Four particles with an exponential well in two dimensions: the lowest level of each permutation symmetry

Four particles of equal mass move in the two-dimensional continuum at zero total momentum, with H = Σpᵢ²/2m + Σv(rᵢⱼ) over 6 pairs and v(r) = −12 exp(−r). Units are ħ = m = 1. Functions of their positions are sorted by Young diagrams, from the symmetric [4] to the antisymmetric [1,1,1,1]. Bound the bottom E of the spectrum for each diagram. Which orderings follow?

Bounds and ranges are rounded outwards (lower ends down, upper ends up). Gaps come from the printed numbers.

Pairs. At zero total momentum H is the sum over pairs of ap² + v with a = 2/4 (Hall–Post), so an even pair is above that operator's lowest even level, and an odd pair above its lowest odd one (0 if there is none). These are at least −5.999 and −3.023. On average, even pairs outnumber odd ones by the diagram's content, Σ(column − row).
Stars. H is also half the sum, over each choice of a central particle, of the others moving independently around it in ap² + v with a = 1/3 (Lévy-Leblond). They must fill its levels as if each column of the diagram were one kind of fermion. Let Fₙ be the sum of the lowest n states; labels such as 1p count the levels within a partial wave. A column of length n then contributes [(4 − n)Fₙ + nFₙ₋₁]/2. The lowest states are at or above −6.626 (1s) and −3.836 (1p ×2).
diagram | content | even, odd pairs | pairs: E ≥
[4] | 6 | 6, 0 | −36.00
[3,1] | 2 | 4, 2 | −30.05
[2,2] | 0 | 3, 3 | −27.07
[2,1,1] | −2 | 2, 4 | −24.09
[1,1,1,1] | −6 | 0, 6 | −18.14
Stars beat pairs for none of these; for [1,1,1,1] they give 2 F₃ ≥ −28.60.

Upper bounds come from one determinant for each column, a product that has exactly that symmetry because the columns fill nested sets of oscillator orbitals, the lowest being exp(−r²/2s), filled in the order x, y, xx, xy, …. With Q quanta, their internal kinetic energy is (Q + 3)/2s, and their potential energy is a sum of Talmi integrals Iₖ, the means of v in the densities r²ᵏ exp(−r²/2s). As v is concave in r², any tangent α + λr² lies above it, and that solvable problem bounds E from the same side (envelope theory). The gap to the best lower bound is relative to the size of the lower bound.
diagram | Q | ⟨V⟩ | s | E ≤ | envelope: E ≤ | gap
[4] | 0 | 6I₀ | 0.153 | −35.68 | −31.71 | 0.89%
[3,1] | 1 | 4I₀ + 2I₁ | 0.185 | −29.39 | −24.96 | 2.2%
[2,2] | 2 | (11/4)I₀ + (5/2)I₁ + (3/4)I₂ | 0.217 | −23.98 | −19.33 | 11%
[2,1,1] | 2 | 2I₀ + 4I₁ | 0.214 | −23.44 | −19.33 | 2.7%
[1,1,1,1] | 4 | (25/4)I₁ − (5/2)I₂ + (9/4)I₃ | 0.287 | −14.54 | −10.47 | 20%

What follows. The bounds order 9 of the 10 pairs of diagrams, through chains of these steps: [4] is below [3,1]; [3,1] is below [2,2] and [2,1,1]; [2,2] and [2,1,1] are below [1,1,1,1]. The step from [4] to [3,1] costs between 5.63 and 6.61.